Ising model on the breathing square lattice, with J₁, J₂, J₃, J₄, J₅ and h

The infinite breathing square lattice has sites (0,0), (3,0), (0,3), (3,3), repeated with periods (7,0) and (0,7), with metric R² = x² + y². Each site has a spin σ = ±1, and H = Σ J σᵢσⱼ − Σ h σᵢ, counting each pair once, with couplings labelled by symmetry class.

class | R² | example | pairs per site
1 | 9 | (0,0) to (3,0) | 1
2 | 16 | (−4,0) to (0,0) | 1
3 | 18 | (0,0) to (3,3) | 1/2
4 | 25 | (−4,0) to (0,3) | 1
5 | 32 | (−4,−4) to (0,0) | 1/2

Bound the ground-state energy per site, E₀, for (J₁, J₂, J₃, J₄, J₅, h) = (3, 1, 1, 1, −1, 7), (3, 1, −1, 1, 1, 10), (−8, 3, −2, 2, 1, 10) and (5, −1, −5, 3, 5, 13).

With spatial averages M = ⟨σ⟩ and C = ⟨σᵢσⱼ⟩, the energy per site is E = J₁C₁ + J₂C₂ + (1/2)J₃C₃ + J₄C₄ + (1/2)J₅C₅ − hM. An inequality that holds in every state of a small cluster can be averaged over all the cluster's symmetry images. That makes it a linear constraint on these moments in any configuration, periodic or not. Below, a, b, c, … are the values on a cluster's sites, in order, and brackets give the classes of their pairs. Each step adds a constraint that the last optimum violates, and minimizes E again. The steps were picked from a wider search, with the final certificate known.

For (3, 1, 1, 1, −1, 7), E = −7M + 3C₁ + C₂ + (1/2)C₃ + C₄ − (1/2)C₅. Term by term, E ≥ −13 at the moments (M, C₁, C₂, C₃, C₄, C₅) = (1, −1, −1, −1, −1, 1).
On the pair a (0,0), b (3,0) [in class 1], L₁ = ⟨(1−a)(1−b)⟩ = 1 − 2M + C₁ ≥ 0. It was −2 at the last optimum; now linear programming gives E ≥ −7 at (1, 1, −1, −1, −1, 1).
On (0,0), (3,3) [in class 3], L₂ = ⟨(1−a)(1−b)⟩ = 1 − 2M + C₃ ≥ 0. It was −2; now E ≥ −6 at (1, 1, −1, 1, −1, 1).
On (−4,0), (0,3) [in class 4], L₃ = ⟨(1−a)(1−b)⟩ = 1 − 2M + C₄ ≥ 0. It was −2, but (0, −1, −1, −1, −1, 1) still reaches −6.
On the right triangle a (−4,0), b (0,0), c (0,3) [bc in class 1; ab in 2; ac in 4], ⟨(a+b+c)²⟩ = 3 + 2C₁ + 2C₂ + 2C₄ ≥ 1, as the sum is odd, so L₄ = 1 + C₁ + C₂ + C₄ ≥ 0. It was −2; now E ≥ −5 at (1/2, 0, −1, 0, 0, 1).
On (−4,0), (0,0) [in class 2], L₅ = ⟨(1−a)(1−b)⟩ = 1 − 2M + C₂ ≥ 0. It was −1; now E ≥ −14/3 at (1/3, −1/3, −1/3, −1/3, −1/3, 1).
On the rectangle a (−4,0), b (0,0), c (−4,3), d (0,3) [ac, bd in 1; ab, cd in 2; ad, bc in 4], ⟨(a+b+c+d−1)²⟩ = 5 − 8M + 4C₁ + 4C₂ + 4C₄ ≥ 1, so L₆ = 1 − 2M + C₁ + C₂ + C₄ ≥ 0. It was −2/3; now E ≥ −4 at (1/2, 0, 0, 0, 0, 1).
The certificate is E + 4 = 2L₁ + (1/2)L₂ + L₆ + (1/2)(1 − C₅), in which no term is negative. From above, a search of periodic cells suggests σ = −1 only at (−4,−4), (0,0), (7,3), (3,7), with periods (14,0), (0,14) (16-site cell). Per cell 8 of 16, 8 of 16, 4 of 8, 8 of 16 and 0 of 8 pairs are antiparallel, which matches the optimum, so E₀ = −4.
Relative to the ordering energy (a uniformly random configuration’s energy minus this one’s), 4, the gap went 225%, 75%, 50%, 50%, 25%, 17%, 0, and dropping one constraint reopens it to 100% (L₁), 13% (L₂) or 17% (L₆). For general couplings the multipliers are (2J₁ − 2J₂ − J₃ − 2J₄ + h)/4 on L₁, J₃/2 on L₂, (2J₄ + h − 2J₁ − 2J₂ − J₃)/4 on L₃, (2J₂ + h − 2J₁ − J₃ − 2J₄)/4 on L₅, (2J₁ + 2J₂ + J₃ + 2J₄ − h)/4 on L₆ and −J₅/2 on (1 − C₅). Varying h alone, the proof holds for 7 ≤ h ≤ 11. Above 11 the structure is beaten by σ = +1 everywhere, with moments (1, 1, 1, 1, 1, 1).

For (3, 1, −1, 1, 1, 10), E = −10M + 3C₁ + C₂ − (1/2)C₃ + C₄ + (1/2)C₅. With L₁ to L₆, E ≥ −6 at (1, 1, 1, 1, 1, −1).
On (−4,−4), (0,0) [in class 5], L₇ = ⟨(1−a)(1−b)⟩ = 1 − 2M + C₅ ≥ 0. It was −2; now E ≥ −11/2 at (1/2, 0, 0, 1, 0, 0).
The certificate is E + 11/2 = (11/4)L₁ + (3/4)L₃ + (3/4)L₅ + (1/4)L₆ + (1/2)L₇ + (1/2)(1 − C₃). Take σ = −1 only at (7,−4), (0,0), (3,3), (−4,7), with periods (14,0), (0,14) (16-site cell). Per cell 8 of 16, 8 of 16, 0 of 8, 8 of 16 and 4 of 8 pairs are antiparallel, which matches the optimum, so E₀ = −11/2.
Relative to the ordering energy, 11/2, the gap went 9.1%, 0, and dropping one constraint reopens it to 100% (L₁), 27% (L₃), 27% (L₅), 3.0% (L₆) or 9.1% (L₇). The simpler choice of σ = +1 everywhere has moments (1, 1, 1, 1, 1, 1), so the certificate's nonzero term is L₆ = 2, and it lies (1/4)·2 = 1/2 above the lower bound.

For (−8, 3, −2, 2, 1, 10), E = −10M − 8C₁ + 3C₂ − C₃ + 2C₄ + (1/2)C₅. With L₁ to L₇, E ≥ −29/2 at (0, 1, −1, 1, −1, −1).
On (0,−4), (−4,0), (0,0) [ac, bc in 2; ab in 5], (a+b+c)² ≥ 1 gives L₈ = 1 + 2C₂ + C₅ ≥ 0. It was −2; now E ≥ −85/6 at (1/3, 1, −1/3, 1, −1/3, −1/3).
On the square a (−4,−4), b (0,−4), c (−4,0), d (0,0) [ab, ac, bd, cd in 2; ad, bc in 5], ⟨(a+b+c+d−1)²⟩ = 5 − 8M + 8C₂ + 4C₅ ≥ 1, so L₉ = 1 − 2M + 2C₂ + C₅ ≥ 0. It was −2/3; now E ≥ −14 at (1/2, 1, 0, 1, 0, 0).
The certificate is E + 14 = 2L₃ + (5/2)L₅ + (1/4)L₇ + (1/4)L₉ + 8(1 − C₁) + (1 − C₃). Take σ = −1 only at (0,0), (3,0), (0,3), (3,3), with periods (14,0), (0,14) (16-site cell). Per cell 0 of 16, 8 of 16, 0 of 8, 8 of 16 and 4 of 8 pairs are antiparallel, which matches the optimum, so E₀ = −14.
Relative to the ordering energy, 14, the gap went 3.6%, 1.2%, 0, and dropping one constraint reopens it to 25% (L₃), 18% (L₅), 3.6% (L₇) or 1.2% (L₉). As C₂ = −(1/2)L₇ + (1/2)L₉, any configuration within ε of E₀ has −2ε ≤ C₂ ≤ 2ε.

For (5, −1, −5, 3, 5, 13), E = −13M + 5C₁ − C₂ − (5/2)C₃ + 3C₄ + (5/2)C₅. With L₁ to L₉, E ≥ −14 at (0, −1, 1, 1, −1, −1).
On the sites of L₈, (a+b−c)² ≥ 1 gives L₁₀ = 1 − 2C₂ + C₅ ≥ 0. It was −2; now E ≥ −32/3 at (1/3, −1/3, 1/3, 1, −1/3, −1/3).
On a (−4,−4), b (0,−4), c (−4,0), d (0,0), e (3,0), f (−4,3), g (0,3), add these lines, whose means follow the arrows:
  −(a + c + d + g) − 2f → −6M
  cf → C₁
  fg − (ab + bd) → −C₂
  −2eg → −2C₃
  2be + cg + df → 4C₄
  ad + bc → 2C₅
  af − bg → 0, in a further class 6, with R² = 49
Over 2⁷ states the least sum is −6, so L₁₁ = 6 − 6M + C₁ − C₂ − 2C₃ + 4C₄ + 2C₅ ≥ 0. It was −2/3; now E ≥ −52/5 at (1/5, −3/5, 1/5, 1, −1/5, −3/5).
The certificate is E + 52/5 = (16/5)L₁ + (7/5)L₆ + (7/10)L₇ + L₁₀ + (2/5)L₁₁ + (17/10)(1 − C₃). Take σ = −1 only where 2x − y ≡ 0, 3, 4, 11, 13, 20, 21, 24 mod 35 (20-site cell). Per cell 16 of 20, 8 of 20, 0 of 10, 12 of 20 and 8 of 10 pairs are antiparallel, which matches the optimum, so E₀ = −52/5.
Relative to the ordering energy, 52/5, the gap went 35%, 2.6%, 0, and dropping one constraint reopens it to 54% (L₁), 2.1% (L₆), 1.5% (L₇), 5.8% (L₁₀) or 2.6% (L₁₁). For general couplings the multipliers are (3h − J₁ − 3J₂ − 2J₄ − 3J₅)/5 on L₁, (8J₁ + 4J₂ + J₄ + 4J₅ − 4h)/5 on L₆, (4J₂ + 4J₅ + h − 2J₁ − 4J₄)/10 on L₇, (2J₁ + J₅ − h)/2 on L₁₀, (J₄ + h − 2J₁ − J₂ − J₅)/5 on L₁₁ and (8J₁ + 4J₂ − 5J₃ − 4J₄ + 4J₅ − 4h)/10 on (1 − C₃). Varying h alone, the proof holds for 11 ≤ h ≤ 59/4. Below 11 the structure is beaten by σ = −1 only where 2x + y ≡ 0, 9, 10, 13 mod 14 (8-site cell), with moments (0, −1, 0, 1, 0, −1).

The searches whose results were kept took 0.5 s.